The order of the low levels of two electrons on five charges 5/4 (line, R = 1.5 bohr)

Two electrons move in the continuum around fixed point charges: X(1), X(2), X(3), X(4) and X(5) lie on a line in that order, with spacing R, where R = 1.5. In atomic units Ĥ = h₁ + h₂ + 1/r₁₂, with h = −∇²/2 − (5/4)/r_X(1) − (5/4)/r_X(2) − (5/4)/r_X(3) − (5/4)/r_X(4) − (5/4)/r_X(5). Energies omit the Coulomb energy among the centres, 4·(25/16)/1.5 + 3·(25/16)/3 + 2·(25/16)/4.5 + (25/16)/6 ≈ 6.684. The point group is D∞h, of whose rotations about the z axis only multiples of 45° are used to sort the states. Levels are numbered 1¹Σg⁺, 2¹Σg⁺, … in each sector. How much of their order can be proved?

Bounds are rounded outwards (lower ones down, upper ones up). Gaps come from the printed numbers.

The states of h below −1 are counted by the eigenvalues above 1 of its Birman–Schwinger kernel. Expanding that in 1425 Sturmians, with a bound on the rest, shows that eigenvalue number 24 is at most 0.986, so there are only 23: 5×σg + 4×σu + 3×πu + 2×πg + δg + δu. Gaussian orbitals |i⟩ approximate those, and 2×σg + πg more allow for correlation. Bounds on their residuals prove h ≥ Σ eᵢ|i⟩⟨i| − 1(1 − P), where P projects on all 27. These are the main ones used below, with their radius about the centre of charge, their mean inverse distance from each kind of centre (which shows where they sit) and their e:

orbital | √⟨r²⟩ | ⟨1/r_X(1)⟩ | ⟨1/r_X(2)⟩ | ⟨1/r_X(3)⟩ | e
1σg | 1.40 | 0.38 | 0.79 | 1.16 | −3.385
1σu | 2.07 | 0.52 | 0.87 | 0.58 | −3.012
2σg | 2.44 | 0.65 | 0.60 | 0.75 | −2.590
2σu | 2.89 | 0.72 | 0.55 | 0.47 | −2.110
1πu | 2.1 | 0.32 | 0.49 | 0.60 | −1.974
3σg | 2.9 | 0.57 | 0.67 | 0.64 | −1.721
1πg | 2.8 | 0.37 | 0.46 | 0.42 | −1.647

Without repulsion a configuration has its bare energy, the sum of its e. A state with an electron outside P is only known to lie above −3.385 − 1 = −4.385, a ceiling on every bound from these orbitals. Bazley's projection restores part of the repulsion: by Cauchy–Schwarz, 1/r₁₂ is at least the operator that is (Q r₁₂ Q)⁻¹ on a set Q of configurations and 0 elsewhere, so that replacement lowers every level. Here Q holds all 729 products, and the true Ĥ in the same space gives upper bounds (32 s). Each gap is relative to the level's distance below the one-electron ion at −3.384.

level | leading configuration (uncertified) | its bare energy | lower | upper | gap
1¹Σg⁺ | (1σg)² 85% | −3.385 − 3.385 = −6.770 | −6.161 | −6.134 | 0.98%
1³Σu⁺ | 1σg 1σu 97% | −3.385 − 3.012 = −6.397 | −6.014 | −6.005 | 0.34%
1¹Σu⁺ | 1σg 1σu 87% | −3.385 − 3.012 = −6.397 | −5.765 | −5.726 | 1.7%
2¹Σg⁺ | (1σu)² 53% | −3.012 − 3.012 = −6.024 | −5.573 | −5.532 | 1.9%
1³Σg⁺ | 1σg 2σg 97% | −3.385 − 2.590 = −5.975 | −5.572 | −5.559 | 0.60%
3¹Σg⁺ | 1σg 2σg 56% | −3.385 − 2.590 = −5.975 | −5.339 | −5.285 | 2.8%
2³Σu⁺ | 1σu 2σg 91% | −3.012 − 2.590 = −5.602 | −5.256 | −5.240 | 0.86%
3³Σu⁺ | 1σg 2σu 94% | −3.385 − 2.110 = −5.495 | −5.117 | −5.094 | 1.3%
2¹Σu⁺ | 1σg 2σu 44% | −3.385 − 2.110 = −5.495 | −5.117 | −5.064 | 3.2%
3¹Σu⁺ | 1σu 2σg 50% | −3.012 − 2.590 = −5.602 | −4.947 | −4.855 | 6.3%
1³Πu | 1σg 1πu 95% | −3.385 − 1.974 = −5.359 | −4.929 | −4.912 | 1.1%
1¹Πu | 1σg 1πu 90% | −3.385 − 1.974 = −5.359 | −4.875 | −4.840 | 2.4%
4¹Σg⁺ | (2σg)² 43% | −2.590 − 2.590 = −5.180 | −4.809 | −4.775 | 2.4%
2³Σg⁺ | 1σu 2σu 75% | −3.012 − 2.110 = −5.122 | −4.793 | −4.765 | 2.0%
5¹Σg⁺ | 1σg 3σg 39% | −3.385 − 1.721 = −5.106 | −4.708 | −4.624 | 6.8%
1¹Πg | 1σg 1πg 64% | −3.385 − 1.647 = −5.032 | −4.704 | −4.696 | 0.61%
1³Πg | 1σg 1πg 74% | −3.385 − 1.647 = −5.032 | −4.687 | −4.676 | 0.85%
3³Σg⁺ | 1σg 3σg 59% | −3.385 − 1.721 = −5.106 | −4.671 | −4.641 | 2.4%

The same calculation puts every other level at −4.623 or above, so exactly 8·1 + 2·2 + 6·3 + 2·6 = 42 states lie lower, counting each level's spin and spatial degeneracy. The proved order is 1¹Σg⁺ < 1³Σu⁺ < 1¹Σu⁺ < {2¹Σg⁺, 1³Σg⁺} < 3¹Σg⁺ < 2³Σu⁺ < {3³Σu⁺, 2¹Σu⁺} < {3¹Σu⁺, 1³Πu, 1¹Πu} < {4¹Σg⁺, 2³Σg⁺} < {5¹Σg⁺, 1¹Πg, 1³Πg, 3³Σg⁺}, with chains of overlapping enclosures in braces. Within braces, 1³Πu lies below 1¹Πu; 1¹Πg lies below 1³Πg; 1³Πg lies below 3³Σg⁺. Repulsion puts 3³Σu⁺ below 3¹Σu⁺, although 1σg 2σu starts 0.107 above 1σu 2σg.

Separate Temple–Lehmann bounds with correlated Gaussians narrow 1¹Σg⁺ to [−6.1384950, −6.1384448], 1³Σu⁺ to [−6.0066320, −6.0066079], 1¹Σu⁺ to [−5.7331101, −5.7330418], 2³Σu⁺ to [−5.24275, −5.24197] and 3³Σu⁺ to [−5.1004, −5.0991].

Where one configuration makes up at least half of both a triplet and a singlet of the same symmetry, the best of these enclosures test Hund's rule. The means are those of the pure configuration in each spin:

configuration | levels | ⟨r₁₂⟩ | ⟨1/r₁₂⟩ | singlet − triplet | lower level
1σg 1σu | 1³Σu⁺, 1¹Σu⁺ | 2.81, 1.71 | 0.414, 0.787 | [0.2734978, 0.2735902] | triplet
1σg 2σg | 1³Σg⁺, 3¹Σg⁺ | 2.65, 2.42 | 0.438, 0.669 | [0.220, 0.287] | triplet
1σu 2σg | 2³Σu⁺, 3¹Σu⁺ | 3.53, 2.08 | 0.372, 0.698 | [0.29497, 0.38775] | triplet
1σg 1πu | 1³Πu, 1¹Πu | 2.47, 2.19 | 0.475, 0.592 | [0.037, 0.089] | triplet
1σg 1πg | 1³Πg, 1¹Πg | 2.89, 2.85 | 0.408, 0.448 | [−0.028, −0.009] | singlet